23 + 4 unequal charges on the sphere S² with the inverse-cube repulsion 1/r³

27 classical particles lie on the unit sphere in ℝ³: 23 of kind A with charge q = 1 and 4 of kind B with charge q = 2. A pair at chord distance r has the energy qq′ times 1/r³. Enclose the lowest total energy E₀.

Bounds are rounded outwards (lower ones down, upper ones up). Unless stated otherwise, gaps come from the printed bounds.

With t = x·y = 1 − r²/2, two unit charges have f(t) = 1/(2 − 2t)^(3/2). The zonal polynomials of S² are P₁ = t, P₂ = (3t² − 1)/2, P₃ = (5t³ − 3t)/2, P₄ = (35t⁴ − 30t² + 3)/8, … By the addition theorem, Σ_ij z_i z_j P_k(t_ij) ≥ 0 for any weights z.

First take z = q. Then any h = Σ c_k P_k ≤ f with c₁, c₂, … ≥ 0 gives E₀ ≥ [961c₀ − 39h(1)]/2, as Σq = 31 and Σq² = 39. That is the Delsarte–Yudin problem for M = 961/39 ≈ 24.641 equal particles. If their low multipoles vanished, a particle's partners would have Σ t^j = M⟨t^j⟩ − 1, with the uniform average ⟨t^j⟩, that is −1, 7.2137, −1, 3.9282, −1, 2.5201, … The best h of degree m touches f at the nodes t of their Gauss or Radau rule, with weights w, and proves 19.5 Σ w f. The table skips some m, and uses the unrounded t and w.
m | t (w) | f(t) | lower bound
1 | −0.042 (23.64) | 0.3323 | 153
2 | −1 (5.88), 0.274 (17.77) | 0.1250, 0.5721 | 212
3 | −0.599 (11.69), 0.502 (11.95) | 0.1748, 1.007 | 274
4 | −1 (2.57), −0.332 (11.91), 0.603 (9.16) | 0.1250, 0.2301, 1.413 | 312.1
5 | −0.792 (6.33), −0.072 (10.24), 0.672 (7.07) | 0.1474, 0.3185, 1.882 | 341.2
7 | −0.887 (3.49), −0.452 (6.89), 0.160 (7.7), 0.717 (5.56) | 0.1363, 0.2020, 0.4592, 2.348 | 359.7

A single h touches f at the same t for all pairs, whatever their charges. Instead give pairs of the kinds a and b their own h_ab = c_ab + Σ G_k[a, b] P_k ≤ f. If the matrices G_k are positive semidefinite, each multipole term T_k = ½ Σ_ij q_i q_j G_k[a_i, a_j] P_k(t_ij) is nonnegative, and E is a constant plus Σ_pairs qq′(f − h_ab) + Σ T_k. A certificate of degree 4, checked in interval arithmetic, is
h_AA = 0.885 + 1.77 P₁ + 1.65 P₂ + 1.16 P₃ + 0.51 P₄
h_AB = 0.85 + 1.57 P₁ + 1.38 P₂ + 0.88 P₃ + 0.34 P₄
h_BB = 0.804 + 1.4 P₁ + 1.16 P₂ + 0.67 P₃ + 0.23 P₄
The G_k pass an exact positivity test, with determinants 0.013, 0.0096, 0.0028, 0.0017. The constant is qq′c_ab for each pair, less ½q² Σ_k G_k[a, a] for each particle:
E₀ ≥ 253 × 0.885 + 184 × 0.85 + 24 × 0.804 − 11.5 × 5.09 − 8 × 3.46 = 313.386.

Semidefinite programs give the best certificates. The middle columns are the dual optimum's nearest shell with at least 0.05 partners, as t (partners), and are uncertified.
degree | A around A | A around B | B around B | lower bound | seconds
1 | −0.026 (22) | −0.058 (23) | −0.092 (3) | 153 | 0.07
2 | 0.296 (16.2) | 0.252 (18.36) | 0.206 (1.66) | 212 | 0.1
4 | 0.632 (8.62) | 0.573 (8.47) | 0.506 (1.56) | 314.7 | 0.2
6 | 0.74 (5.26) | 0.666 (6.7) | 0.573 (0.53) | 361.9 | 0.3
9 | 0.76 (4.42) | 0.695 (6.31) | 0.071 (1.32) | 371.71 | 0.4
15 | 0.763 (4.31) | 0.695 (6.29) | 0.063 (1.11) | 372.27 | 0.7
24 | 0.763 (4.31) | 0.695 (6.29) | 0.06 (1.16) | 372.28 | 1.3

The best of 800 numerical descents (point group C1) has its nearest pairs in these ranges (up to four in a row).
pairs | t (partners) | energy of all such pairs
A around A | 0.8 to 0.68 (4.7), 0.62 (0.09), 0.52 (0.09), 0.46 to −0.06 (7.39) | 238.00
A around B | 0.73 to 0.65 (4), 0.3 to −0.02 (6.5), −0.1 to −0.19 (1.5), −0.31 to −0.66 (7) | 110.80
B around B | 0.62 to 0.61 (2), 0.07 (0.5), −0.24 (0.5) | 26.00
So 372.28 ≤ E₀ ≤ 374.80. Relative to the upper bound, the gap is 4.0% with a single h of degree 7, and with matrices 59% at degree 1, 43% at 2, 16% at 4, 3.4% at 6, 0.82% at 9, 0.68% at 15 and 0.67% at 24.

From unrounded values, the last gap comes from f − h on AA pairs (38%), f − h on BB pairs (13%), f − h on AB pairs (6%), T₉ (6%) and other terms, each no larger (37% in all). In the degree-24 certificate, the top eigenvectors of G₁, G₂, …, times the charges, weight a B 1.65, 1.53, 1.4, 1.23, 1.04, 0.78, 0.43, −0.3 times as much as an A, against the charge ratio 2.